The magnetization curve of the spin-3/2 Ising–Heisenberg comb with single-ion anisotropy and biquadratic exchange

Each cell n ∈ ℤ has spins aₙ and bₙ of length 3/2 (ħ = 1), and

H = H₀ − h Sᶻ_total, with H₀ = Σₙ [aₙ·aₙ₊₁ + aᶻₙbᶻₙ − 0.25 [(aᶻₙ)² + (bᶻₙ)²] + 0.2 (aₙ·aₙ₊₁)²].

Bound M, the ground state's Sᶻ per cell, for h ≥ 0.

Bounds on energies, M and h are rounded outwards (lower ones down, upper ones up). Widths come from the printed bounds.

Let e(h) be the ground-state energy per cell. At h = 3, the translates of

K = a₁·a₂ + aᶻ₁bᶻ₁ − 0.125 (aᶻ₁)² − 0.125 (aᶻ₂)² − 0.25 (bᶻ₁)² + 0.2 (a₁·a₂)² − 2.25 aᶻ₁ − 0.75 aᶻ₂ − 3 bᶻ₁

add up to H. The lowest sectors of K begin at −5.766 for total Sᶻ = ½ (12 states), −6.817 for 3/2 (10), −7.266 for 5/2 (6) and −7.5125 for 7/2 (3). So e(3) ≥ −7.5125.

Below, L ≤ e comes in the same way from clusters of up to five spins, with the best added operator that cancels between translates. These are separate certificates, which are not printed, and L(3) = −7.072 improves on the bound from K. A matrix-product state with ⟨H₀⟩ ≤ ε and magnetization m (both rounded safely) gives e ≤ U = ε − hm, rounded up. Reversing all spins shows that M ≥ 0 for h > 0. A ground state at h is a trial state at h′, so (h′ − h)M ≤ U(h) − L(h′), and the best h′ on each side gives the last column. A cluster certificate proves M = 3 for h > 8.801.

h | ε | m | U | L | proved M
0 | −4.25869 | 0 | −4.25869 | −4.25935 | within ±0.00088
0.75 | −4.25869 | 0 | −4.25869 | −4.25935 | 0 to 0.12
1.5 | −2.0873 | 1.5 | −4.3373 | −4.34581 | 0.10 to 1.54
2.25 | −2.0873 | 1.5 | −5.4623 | −5.491 | 1.48 to 2.15
3 | −0.4475 | 2.1773 | −6.9794 | −7.072 | 1.98 to 2.45
3.75 | 0.1149 | 2.3451 | −8.6792 | −8.827 | 2.14 to 2.59
4.5 | 0.6027 | 2.464 | −10.4853 | −10.644 | 2.27 to 2.69
5.25 | 1.021 | 2.5501 | −12.367 | −12.555 | 2.36 to 2.73
6 | 1.405 | 2.6185 | −14.306 | −14.546 | 2.44 to 2.77
6.75 | 1.8081 | 2.6817 | −16.2933 | −16.546 | 2.51 to 2.81
7.5 | 2.2913 | 2.7495 | −18.3299 | −18.546 | 2.56 to 2.86
8.25 | 2.9745 | 2.836 | −20.4225 | −20.546 | 2.62 to 2.92
9 | 4.3875 | 3 | −22.6125 | −22.6125 | 3

The trial energy −4.25869 exceeds L(0.75) by at most 0.00066, so M ≤ 0.00066/(0.75 − h) below 0.75. For 0 < h ≤ 0.5625, this keeps M within 0 to 0.0036. The trial state at h = 0 has, averaged over n, ⟨aₙ·aₙ₊₁⟩ = −2.484, ⟨aᶻₙbᶻₙ⟩ = −2.210, ⟨(aᶻₙ)²⟩ = 2.203, ⟨(bᶻₙ)²⟩ = 2.250 and ⟨(aₙ·aₙ₊₁)²⟩ = 7.743.

The trial energy −2.0873 − 1.5h exceeds L(1.5) by at most 0.00851 and L(2.25) by at most 0.0287, so 1.5 − 0.00851/(h − 1.5) ≤ M ≤ 1.5 + 0.0287/(2.25 − h) in between. For 1.6875 ≤ h ≤ 2.0625, this keeps M within 1.45 to 1.66, where 3/2 is 1/2 of saturation. The trial state at h = 1.5 has, averaged over n, ⟨aᶻₙ⟩ = 0.000, ⟨bᶻₙ⟩ = 1.500, ⟨aₙ·aₙ₊₁⟩ = −2.618, ⟨aᶻₙbᶻₙ⟩ = 0.000, ⟨(aᶻₙ)²⟩ = 2.057, ⟨(bᶻₙ)²⟩ = 2.250 and ⟨(aₙ·aₙ₊₁)²⟩ = 8.035.

At h = 2.25, the rows 1.5 and 3 give (−4.34581 + 5.4623)/0.75 ≤ M ≤ (−5.4623 + 7.072)/0.75. That interval depends on the cluster (a run of sites in the order a₁, b₁, a₂, …) as follows.

best of up to three clusters of each length, by the sum of both L | L(1.5) | L(3) | M(2.25) | width, as a part of saturation | time
a₁b₁a₂ | −4.568 | −7.5125 | 1.19 to 2.74 | 52% | 0.2 s
a₁…b₂ | −4.568 | −7.513 | 1.19 to 2.74 | 52% | 0.3 s
first table (up to 5 spins) | −4.34581 | −7.072 | 1.48 to 2.15 | 22% | 3 s

The rounded table can't prove an exactly flat plateau, but it limits how wide one can be. A state of magnetization M has ⟨H₀⟩ ≥ L + hM for every row of the first table. To be a ground state it must lie at or below every trial energy, which is possible only between the fields listed here for chosen values of M.

M | ⟨H₀⟩ ≥ | lowest h | highest h
0 | −4.25935 | 0 | (−2.0873 + 4.25935)/1.5 ≤ 1.45
1 | −2.84581 | (−2.84581 + 4.25869)/1 ≥ 1.41 | (−2.0873 + 2.84581)/(1.5 − 1) ≤ 1.52
3/2 | −2.09581 | (−2.09581 + 4.25869)/1.5 ≥ 1.44 | (−0.4475 + 2.09581)/(2.1773 − 1.5) ≤ 2.44
2 | −0.991 | (−0.991 + 2.0873)/(2 − 1.5) ≥ 2.19 | (−0.4475 + 0.991)/(2.1773 − 2) ≤ 3.07